The best order of 6 unequal parallel dipoles in a quartic well

6 classical particles move on the x axis: 5 of kind A (moment q = 1, trap energy 0.25x⁴) and 1 of kind B (moment q = 9, trap energy 2.25x⁴). A pair at distance r adds qq′/r³. Find the order in the ground state, and enclose its energy E₀.

Bounds, including the cost of other orders, are rounded outwards (lower ones down, upper ones up), and the closest rival's energy down and its slack up. Percentages come from the printed bounds.

In a fixed order each pair energy is convex in x′ − x, so it lies above its tangent at trial positions, a constant force 3qq′/r⁴. The particles then decouple. With G the net force on one from the others, minimizing qx⁴/4 − Gx gives E ≥ E_trial − Σ [qx⁴/4 − Gx + ¾(G⁴/q)^(1/3)] for that whole order. Take AAABAA at −2.276, −1.544, −0.838, 0.357, 1.546, 2.287. For each later particle, a row gives the distance, the pair energy and the force on that particle.
A₁ | 0.732, 2.5496, 10.4491 | 1.438, 0.3363, 0.7016 | 2.633, 0.493, 0.5618 | 3.822, 0.0179, 0.0141 | 4.563, 0.0105, 0.0069
A₂ | 0.706, 2.8418, 12.0754 | 1.901, 1.3101, 2.0675 | 3.09, 0.0339, 0.0329 | 3.831, 0.0178, 0.0139
A₃ | 1.195, 5.274, 13.2401 | 2.384, 0.0738, 0.0929 | 3.125, 0.0328, 0.0315
B₄ | 1.189, 5.3542, 13.5094 | 1.93, 1.2519, 1.946
A₅ | 0.741, 2.4578, 9.9506
particle | G | qx³ | slack
A₁ | −11.7335 | −11.7901 | 0.00010
A₂ | −3.7406 | −3.6808 | 0.00025
A₃ | −0.5875 | −0.5885 | 2.3×10⁻⁷
B₄ | 0.414 | 0.4095 | 2.9×10⁻⁶
A₅ | 3.6987 | 3.6951 | 8.9×10⁻⁷
A₆ | 11.9489 | 11.9619 | 5.3×10⁻⁶
The rows' pair energies sum to 3.4073 + 4.2036 + 5.3806 + 6.6061 + 2.4578, and the trap adds 16.5565. The minimum for AAABAA is therefore in [38.6115, 38.6119].

trial for AAABAA | lower | upper | gap/E₀
equal spacing 0.9 from −2.35, matched to the equilibrium | −73 | 48 | 313%
equilibrium rounded to 0.1 | 28 | 40 | 31%
equilibrium rounded to 0.01 | 38.35 | 38.62 | 0.70%
equilibrium rounded to 0.001 | 38.61150 | 38.61187 | 0.00096%

The closest rival, AAAABA, taken at −2.329, −1.613, −0.934, −0.246, 0.924, 2.193, has the unbalanced forces 0.018, −0.027, 0.034, −0.07, 0.055, 0.003, so it can't go below its energy less its slack, 38.891 − 0.009 = 38.882. Certifying all 3 orders (up to reflection) at their equilibria, in interval arithmetic, took under 0.01 s.
rank | order | spacings | E, at least
1 | AAABAA | 0.73, 0.71, 1.20, 1.19, 0.74 | 38.61184
2 | AAAABA | 0.72, 0.68, 0.69, 1.17, 1.27 | 38.891
3 | AAAAAB | 0.69, 0.65, 0.65, 0.66, 1.12 | 43.16
The first equilibrium's energy is at most 38.61185. So 38.61184 ≤ E₀ ≤ 38.61185, and the ground state is AAABAA. Any inequivalent order costs at least 0.27 more, about 0.70% of E₀.